Weighted clusters for the spin-1/2 ring-exchange model on the square-kagome lattice, J = (1, 0.4), K = 0.3

Spins 1/2 sit on the infinite square-kagome lattice (corner-sharing triangles around squares and octagons). Its 2D cell has six sites (A1, A2, B1 to B4), and B2(0,1) is B2 shifted by (0,1) cells. Each cell's twelve bonds form two symmetry classes:
class 1, J₁ = 1: A1–B1, A1–B2(0,1), A1–B3, A1–B4(0,1), A2–B1(−1,0), A2–B2(−1,0), A2–B3, A2–B4 (making a connected net)
class 2, J₂ = 0.4: B1–B2, B1–B3, B2–B4, B3–B4 (making squares)
H = Σ J Sᵢ·Sⱼ + K Σ R counts each bond once, with K = 0.3 and ħ = 1. Each cell has a term R on the ring B1–B2–B4–B3. It is the cyclic permutation of the four spins plus its inverse. Bound the ground-state energy per site, e.

Bounds are rounded outwards (lower ones down, upper ones up). Gaps and percentages come from the printed numbers.

Let c₁, c₂ be the means of ⟨S·S⟩ over each class and r that of ⟨R⟩ over the rings. Then e = (4/3)c₁ + (4/15)c₂ + 0.05 r. One bond has S·S = −3/4, 1/4 at total spin 0, 1, with levels −0.75, 0.25 in class 1; −0.3, 0.1 in class 2. R lies between −2 and 2. Term by term, e ≥ −(4/3) × 0.75 − (2/3) × 0.3 − (1/6) × 0.6 = −1.3000.

Any state bounds e from above. These repeat a unit along the given cell vectors, perhaps with commuting or disjoint gates on top, so that interval arithmetic can evaluate them on the infinite lattice.
optimized unit | repeated by | e ≤
twelve unentangled spins | (1,1) (1,−1) | −0.2607
two 12-site clusters | (2,−2) (1,1) | −0.3762
two 12-site clusters joined by three 4-site and one 3-site gate | (2,0) (0,2) | −0.4141

For Anderson's cluster bound, spread one cell's total couplings, 8 for c₁, 1.6 for c₂ and 0.3 for r, over the matching terms in a cluster, to make an operator W. Averaged over its symmetry copies, ⟨W⟩ = 6e in the ground state, so e ≥ λ/6 for its lowest eigenvalue λ. The weights can be tuned, and other terms added with weights that cancel over equivalent places, since neither changes that average. These are six of 45 clusters tried with tuned weights, each the best trade-off of bound and simplicity in its size range, except II, picked as a weaker contrast:
I, a triangle with four of its six neighbours: A1, B1, B3, B2, B4, B2(0,1), B4(0,1)
II, a class-2 square with its four neighbours: B1, B2, B4, B3, A1, A2, A1(0,−1), A2(1,0)
III, a triangle with its six neighbours: A1, B1, B3, B2, B4, A2, A2(1,0), B2(0,1), B4(0,1)
IV, a triangle with four of its six neighbours and four further sites: A1, B1, B3, B2, B4, A2, A2(1,0), B1(−1,0), B3(1,0), B2(−1,0), B4(1,0)
V, a triangle with its six neighbours and four further sites: A1, B1, B3, B2, B4, A2, A2(1,0), B2(0,1), B4(0,1), B1(−1,0), B3(1,0), B2(−1,0), B4(1,0)
VI, a class-2 square with its four neighbours and eight further sites: B1, B2, B4, B3, A1, A2, A1(0,−1), A2(1,0), B1(−1,0), B1(0,−1), B2(−1,0), B2(0,1), B3(1,0), B3(0,−1), B4(1,0), B4(0,1)

The table has certified lower bounds on e, with the number of free weights in brackets. The gap is from a row's best bound to the best trial state's energy, relative to 0.4266, that state's depth below the infinite-temperature energy 0.0125.
cluster | sites | bonds by class | equal weights | tuned weights | added pair terms | added four-site terms | gap | seconds
I | 7 | 4+5 | −0.5902 | −0.4788 (4) | none free | −0.4784 (8) | 15% | 0.1
II | 8 | 8+4 | −0.5174 | none free | none free | none free | 24% | 0.1
III | 9 | 8+5 | −0.5476 | −0.4718 (6) | −0.4686 (8) | −0.4646 (35) | 12% | 0.5
IV | 11 | 10+6 | −0.5383 | −0.4690 (7) | −0.4657 (15) | not run | 12% | 0.4
V | 13 | 12+7 | −0.5210 | −0.4618 (9) | −0.4614 (24) | not run | 11% | 2
VI | 16 | 16+8 | −0.5026 | −0.4563 (2) | none free | not run | 9.9% | 14
On VI, tuned weights close 52% of the gap from −0.5026 and added pair terms none. The 7 sites of I beat the 8 of II by 0.039.

Number the sites of VI from 1 to 16. Each row's terms share its weight evenly.
for | terms | equal weight | mean in a ground state of that W | tuned weight
c₁ | 1–5, 1–8, 2–7, 2–8, 3–6, 3–7, 4–5, 4–6 | 4 | −0.155 | 5.39
c₁ | 5–12, 5–16, 6–9, 6–11, 7–10, 7–14, 8–13, 8–15 | 4 | −0.459 | 2.61
c₂ | 1–2, 1–4, 2–3, 3–4 | 0.8 | −0.237 | 0.96
c₂ | 9–11, 10–14, 12–16, 13–15 | 0.8 | 0.250 | 0.64
r | 1–2–3–4 | 0.3 | −1.897 | 0.3
Equal weights let c₁ be −0.459 on 5–12 but −0.155 on the equivalent 1–5. Tuning gives these two terms the weights 0.33 and 0.67, and both means become −0.253 in a mixture of the tuned W's lowest states. For total Sᶻ = 0, 1, 2, 3, 4, W's lowest levels are −2.7376, −2.7362, −2.7362, −2.7362, −2.2710, and no other sector goes below the least of them. With these rounded weights, interval Cholesky factorization proves W ≥ −2.7377, so e ≥ −0.4563.

So −0.4563 ≤ e ≤ −0.4141, which is 0.1534 to 0.1956 below the unentangled state's −0.2607. Diagonalizing 12 sites with periods (1,1) (1,−1) gives an uncertified −0.4493.
uncertified mean | optimum of cluster VI | best trial state | difference × coefficient in e
c₁ | −0.2526 | −0.2387 | 0.0185
c₂ | −0.1662 | −0.1368 | 0.0078
r | −1.5018 | −1.1890 | 0.0156
The last column adds up to 0.0419, which differs from cluster VI's gap of 0.0422 owing to rounding.

Retuning cluster V, without added terms, at other values of K gives these bounds, beside its uncertified means:
K | e ≥ | c₁ | c₂ | r
−0.3 | −0.5146 | −0.36 | 0.23 | 1.82
−0.1 | −0.4548 | −0.36 | 0.22 | 1.76
0.1 | −0.4185 | −0.29 | −0.05 | −0.94
0.5 | −0.5181 | −0.23 | −0.21 | −1.78
0.7 | −0.5791 | −0.22 | −0.23 | −1.87
1.1 | −0.7068 | −0.21 | −0.24 | −1.94
Used as a trial state at another K, the original ground state has energy e + ((1/6)r)(K − 0.3), which can't be below that row's bound. Since e ≤ −0.4141, K = 0.1 gives r ≤ (−0.4185 + 0.4141)/(−1/30) ≤ 0.132.